An organic radical with 17 nuclei, in a field

An electron spin 1/2 has H = 200 Sᶻ + Σ A S·I (model values, MHz) with 3 × ¹H (I = 1/2, A = 50), 1 × ¹H (I = 1/2, A = 40), 1 × ²H (I = 1, A = −1), 6 × ¹H (I = 1/2, A = −3), 4 × ¹H (I = 1/2, A = −20) and 2 × ²H (I = 1, A = −24). Bound the lowest energy E at M = Sᶻ + Σ Iᶻ = −13/2, −1/2 and 7/2.

Bounds are rounded outwards (lower ones down, upper ones up), and the pieces' minima and the coefficients in Hψ/ψ are rounded down. Gains and percentages come from the printed bounds.

A star of bonds has no sign problem, so by Perron–Frobenius each group's total spin K is maximal in the lowest state, K = (3/2, 1/2, 1, 3, 2, 2). Give each a piece A S·K + βSᶻ − μm, with m = Sᶻ + Kᶻ. These sum to H − μM if Σβ = 200 + 5μ, and then E ≥ μM + the sum of their minima. Their lower Breit–Rabi levels are −A/4 − μm − ½√(A²(K+½)² + 2Aβm + β²), or AK/2 ± β/2 − μm in the stretched states m = ±(K+½). With μ = 0, β = (121, 79, 0, 0, 0, 0) gives E ≥ −108.340 − 54.275 − 0.500 − 4.500 − 20.000 − 24.000 = −211.615 at every M.

Barta's bound is E ≥ min Hψ/ψ for any ψ > 0, with the off-diagonal elements made negative. View a group as 2K qubits with n up, and take ψ = Π zⁿ. To the diagonal energy, flip-flops add −Σ|A|z(2K − n)/2 with the electron up, and −Σ|A|n/(2z) with it down.

M = −13/2. The basis state Sᶻ = −1/2, Kᶻ = (3/2, 1/2, −1, −3, −2, −2) gives E ≤ −(200 + 50×3/2 + 40×1/2 + 1×1 + 3×3 + 20×2 + 24×2)/2 = −196.5. With μ = −19 the minima are:
  A = 50, β = 154, at m = 1: −12.5 + 19 − ½√(100² + 15400 + 154²) ≥ −104.311
  A = 40, β = 91.9, at m = 0: −10 − ½√(40² + 91.9²) ≥ −60.114
  A = −1, β = −20, at m = −1/2: 0.25 − 9.5 − ½√(1.5² − 20 + 20²) ≥ −19.026
  A = −3, β = −27.3, at m = −7/2 (stretched): −4.5 + 13.65 − 66.5 ≥ −57.350
  A = −20, β = −45.2, at m = −5/2 (stretched): −20 + 22.6 − 47.5 ≥ −44.900
  A = −24, β = −48.4, at m = −5/2 (stretched): −24 + 24.2 − 47.5 ≥ −47.300
So E ≥ −104.311 − 60.114 − 19.026 − 57.350 − 44.900 − 47.300 + 123.5 = −209.501. With z = (2.95, 2.89, 0.0182, 0.0528, 0.271, 0.308), Hψ/ψ is at least:
  electron up, Σn = 3: −203.668 + 98.75n₁ + 77.8n₂ − 0.491n₃ − 1.421n₄ − 7.29n₅ − 8.304n₆, least at (0, 0, 0, 0, 0, 3): −228.58
  electron down, Σn = 4: −101.5 − 33.475n₁ − 26.921n₂ − 26.973n₃ − 26.91n₄ − 26.901n₅ − 26.962n₆, least at (3, 0, 1, 0, 0, 0): −228.898
So E ≥ −228.898 by Barta. Diagonalizing 147 states certifies [−203.1266, −203.1265], with ⟨Kᶻ⟩ ≈ (1.47, 0.49, −1.00, −3.00, −1.99, −1.99).

M = −1/2. The basis state Sᶻ = −1/2, Kᶻ = (3/2, 1/2, 1, 1, −2, −2) gives E ≤ −(200 + 50×3/2 + 40×1/2 − 1×1 − 3×1 + 20×2 + 24×2)/2 = −189.5. With μ = 1.3 the minima are:
  A = 50, β = 101, at m = 1: −12.5 − 1.3 − ½√(100² + 10100 + 101²) ≥ −100.836
  A = 40, β = 70, at m = 0: −10 − ½√(40² + 70²) ≥ −50.312
  A = −1, β = 3, at m = 1/2: 0.25 − 0.65 − ½√(1.5² − 3 + 3²) ≥ −1.837
  A = −3, β = 18, at m = 1/2: 0.75 − 0.65 − ½√(10.5² − 54 + 18²) ≥ −9.650
  A = −20, β = 7.5, at m = −5/2 (stretched): −20 − 3.75 + 3.25 ≥ −20.500
  A = −24, β = 7, at m = −3/2: 6 + 1.95 − ½√(60² + 504 + 7²) ≥ −24.272
So E ≥ −100.836 − 50.312 − 1.837 − 9.650 − 20.500 − 24.272 − 0.65 = −208.057. With z = (2.4, 2.4, 3.4, 1.9, 1.1, 1.1), Hψ/ψ is at least:
  electron up, Σn = 9: −243.8 + 85n₁ + 68n₂ + 1.2n₃ + 1.35n₄ + n₅ + 1.2n₆, least at (0, 0, 2, 0, 4, 3): −233.8
  electron down, Σn = 10: −101.5 − 35.417n₁ − 28.334n₂ + 0.352n₃ + 0.71n₄ + 0.909n₅ + 1.09n₆, least at (3, 1, 2, 4, 0, 0): −232.541
So E ≥ −233.8 by Barta. Diagonalizing 984 states certifies [−196.5288, −196.5287], with ⟨Kᶻ⟩ ≈ (1.46, 0.49, 1.00, 0.99, −1.99, −1.98).

M = 7/2. The basis state Sᶻ = −1/2, Kᶻ = (3/2, 1/2, 1, 3, 0, −2) gives E ≤ −(200 + 50×3/2 + 40×1/2 − 1×1 − 3×3 + 24×2)/2 = −166.5. With μ = 5 the minima are:
  A = 50, β = 74, at m = 1: −12.5 − 5 − ½√(100² + 7400 + 74²) ≥ −93.125
  A = 40, β = 58, at m = 0: −10 − ½√(40² + 58²) ≥ −45.228
  A = −1, β = 6, at m = 1/2: 0.25 − 2.5 − ½√(1.5² − 6 + 6²) ≥ −5.090
  A = −3, β = 18, at m = 5/2: 0.75 − 12.5 − ½√(10.5² − 270 + 18²) ≥ −18.159
  A = −20, β = 36, at m = −1/2: 5 + 2.5 − ½√(50² + 720 + 36²) ≥ −26.101
  A = −24, β = 33, at m = −3/2: 6 + 7.5 − ½√(60² + 2376 + 33²) ≥ −28.527
So E ≥ −93.125 − 45.228 − 5.090 − 18.159 − 26.101 − 28.527 + 17.5 = −198.73. With z = (2.1, 2.1, 19, 7, 1.9, 1.7), Hψ/ψ is at least:
  electron up, Σn = 13: −337.6 + 77.5n₁ + 62n₂ + 9n₃ + 9n₄ + 9n₅ + 8.4n₆, least at (0, 0, 2, 6, 1, 4): −223
  electron down, Σn = 14: −101.5 − 36.905n₁ − 29.524n₂ + 0.473n₃ + 1.285n₄ + 4.736n₅ + 4.941n₆, least at (3, 1, 2, 6, 2, 0): −223.611
So E ≥ −223.611 by Barta. Diagonalizing 599 states certifies [−178.527, −178.526], with ⟨Kᶻ⟩ ≈ (1.43, 0.48, 1.00, 2.99, −0.62, −1.33).

Each bound's distance from the upper end of E's enclosure, relative to that end's gain below the basis state. The last two bounds optimize a log ψ that is quadratic in the n's:
M | gain | pieces | Barta | quadratic, lower | quadratic, upper
−13/2 | 6.6265 | 96.2% | 389% | −203.1290 (0.038%) | −203.1261 (<0.01%)
−1/2 | 7.0287 | 164% | 530% | −198.11 (22%) | −196.5218 (0.098%)
7/2 | 12.026 | 168% | 375% | −183.24 (39%) | −178.458 (0.57%)